Bottom of the lowest band, from local energies, in a tetragonal lattice with space group P4/nnc

A particle in the infinite continuum has H = −∇² + V, where

V = −C₁ − C₂
C₁ = sin x sin z + sin y sin z
C₂ = sin 2x cos y sin 2z − cos x sin 2y sin 2z

The coordinates are the phases bᵢ·r of the cell's reciprocal basis, so ∇² = ∂x² + ∂y² + 0.75∂z², with energies in units of ħ²b₁²/2m. Reciprocal vectors G = (h, j, l) have integer entries, and |G|² = h² + j² + 0.75l². Bound the least energy E₀, which is measured from V's mean.

Bounds are rounded outwards (lower ones down, upper ones up). Percentages come from the printed numbers.

Term by term V ≥ −(1×2 + 1×2) = −4, and subdividing the cell proves V ≥ v = −2.01. To improve on E₀ ≥ −2.01, write H = (∇ + ∇S)†·(∇ + ∇S) + ε, with S real and periodic. Here ε = V + ∇²S − |∇S|² is the local energy of exp(−S). The first term is nonnegative and annihilates exp(−S), so min ε ≤ E₀ ≤ max ε (Barta).

Build S from C₁ and C₂. Each symmetrized wave C below has −∇²C = tC, so its coefficient in ∇Cᵢ·∇Cⱼ is that in CᵢCⱼ times (tᵢ + tⱼ − t)/2.

wave | t | size at most
C₁ | 1.75 | 2
C₂ | 8 | 2
C₃ = sin x sin y | 2 | 1
C₄ = cos 2z | 3 | 1
C₅ = cos 2x + cos 2y | 4 | 2
C₆ = sin x sin y cos 2z | 5 | 1
C₇ = cos 2x cos 2z + cos 2y cos 2z | 7 | 2
C₈ = sin 3x sin y + sin x sin 3y | 10 | 2
C₉ = cos 3x cos y cos z − cos x cos 3y cos z | 10.75 | 2
C₁₀ = cos 4z | 12 | 1
C₁₁ = sin x sin y cos 4z | 14 | 1
C₁₂ = cos 4x + cos 4y | 16 | 2
C₁₃ = cos 2x cos 4z + cos 2y cos 4z | 16 | 2
C₁₄ = cos 3x cos y cos 3z − cos x cos 3y cos 3z | 16.75 | 2
C₁₅ = sin 3x sin 3y | 18 | 1
C₁₆ = cos 4x cos 2y + cos 2x cos 4y | 20 | 2
C₁₇ = sin 3x sin y cos 4z + sin x sin 3y cos 4z | 22 | 2
C₁₈ = cos 4x cos 4z + cos 4y cos 4z | 28 | 2
C₁₉ = sin 3x sin 3y cos 4z | 30 | 1
C₂₀ = cos 4x cos 2y cos 4z + cos 2x cos 4y cos 4z | 32 | 2

C₁² = 1/2 + C₃ − (1/2) C₄ − (1/4) C₅ − C₆ + (1/4) C₇, so |∇C₁|² = 7/8 + (3/4) C₃ − (1/8) C₄ + (1/16) C₅ + (3/4) C₆ − (7/16) C₇
C₁C₂ = −(1/4) C₉ + (1/4) C₁₄, so ∇C₁·∇C₂ = (1/8) C₉ − (7/8) C₁₄
C₂² = 1/4 − (1/4) C₃ + (1/8) C₅ − (1/4) C₈ − (1/4) C₁₀ + (1/4) C₁₁ − (1/8) C₁₂ − (1/8) C₁₃ − (1/4) C₁₅ − (1/8) C₁₆ + (1/4) C₁₇ + (1/8) C₁₈ + (1/4) C₁₉ + (1/8) C₂₀, so |∇C₂|² = 2 − (7/4) C₃ + (3/4) C₅ − (3/4) C₈ − (1/2) C₁₀ + (1/4) C₁₁ + (1/4) C₁₅ + (1/4) C₁₆ − (3/4) C₁₇ − (3/4) C₁₈ − (7/4) C₁₉ − C₂₀

For S = s₁C₁ + s₂C₂, ε has mean −0.875 s₁² − 2 s₂², and its terms include C₁ times −1 − 1.75 s₁ and C₂ times −1 − 8 s₂.

The coefficients −4/7 and −0.125 would make ∇²S cancel V. Tuned for a term-by-term estimate, S = −0.43 C₁ − 0.12 C₂ gives
ε = −0.1905875 − 0.2475 C₁ − 0.04 C₂ − 0.113475 C₃ + 0.0231125 C₄ − 0.02235625 C₅ − 0.138675 C₆ + 0.08089375 C₇ + 0.0108 C₈ − 0.0129 C₉ + 0.0072 C₁₀ − 0.0036 C₁₁ + 0.0903 C₁₄ − 0.0036 C₁₅ − 0.0036 C₁₆ + 0.0108 C₁₇ + 0.0108 C₁₈ + 0.0252 C₁₉ + 0.0144 C₂₀.
The waves add up to at most 1.4036 in size, so E₀ ≥ −1.595.

Tuned for the true minimum, S = −0.42 C₁ − 0.11 C₂ gives
ε = −0.17855 − 0.265 C₁ − 0.12 C₂ − 0.111125 C₃ + 0.02205 C₄ − 0.0201 C₅ − 0.1323 C₆ + 0.077175 C₇ + 0.009075 C₈ − 0.01155 C₉ + 0.00605 C₁₀ − 0.003025 C₁₁ + 0.08085 C₁₄ − 0.003025 C₁₅ − 0.003025 C₁₆ + 0.009075 C₁₇ + 0.009075 C₁₈ + 0.021175 C₁₉ + 0.0121 C₂₀.
Subdivision proves −0.662 ≤ ε ≤ 0.54 everywhere.

Since min ε is concave in S, it can be maximized numerically, and then proved by subdivision. The listed waves join S in order of their terms' sizes in the last ε above. The shortfall is measured from the upper end of −0.32317 ≤ E₀ ≤ −0.32316, which Ritz's method and a Schur complement give in 478 fully symmetric functions (the ground state is positive, so it has that symmetry).

waves in S | rounded coefficients of C₁, C₂ | E₀ ≥ | relative shortfall | time
C₁ and C₂ | −0.42, −0.10 | −0.662 | 105% | 71 ms
+ C₇, C₁₄ | −0.51, −0.11 | −0.499 | 54% | 0.5 s
+ C₃, C₅, C₆ | −0.52, −0.11 | −0.410 | 27% | 0.5 s
+ C₄, C₈, C₉, C₁₉, C₂₀ | −0.53, −0.11 | −0.402 | 24% | 0.6 s
+ C₁₀, C₁₁, C₁₂, C₁₃, C₁₅, C₁₆, C₁₇, C₁₈ | −0.54, −0.12 | −0.380 | 18% | 0.8 s
+ 20 more from the previous row's ε | −0.56, −0.12 | −0.3326 | 2.9% | 1.9 s

Add one wave to C₁ and C₂ and optimize again, for six of the 18 others. C₃ with a rounded coefficient of −0.067 gives E₀ ≥ −0.539 (removing 36% of the shortfall), C₅ with 0.0096 gives −0.590 (21%), C₆ with −0.035 gives −0.528 (40%), C₇ with 0.020 gives −0.499 (48%) and C₂₀ with −0.00061 gives −0.647 (4.4%). C₁₄ removes little or nothing.

Second-order perturbation theory gives −1²×(1/2)/1.75 − 1²×(1/4)/8 ≈ −0.3170, which is provably too high, by about 1.9% of |E₀|.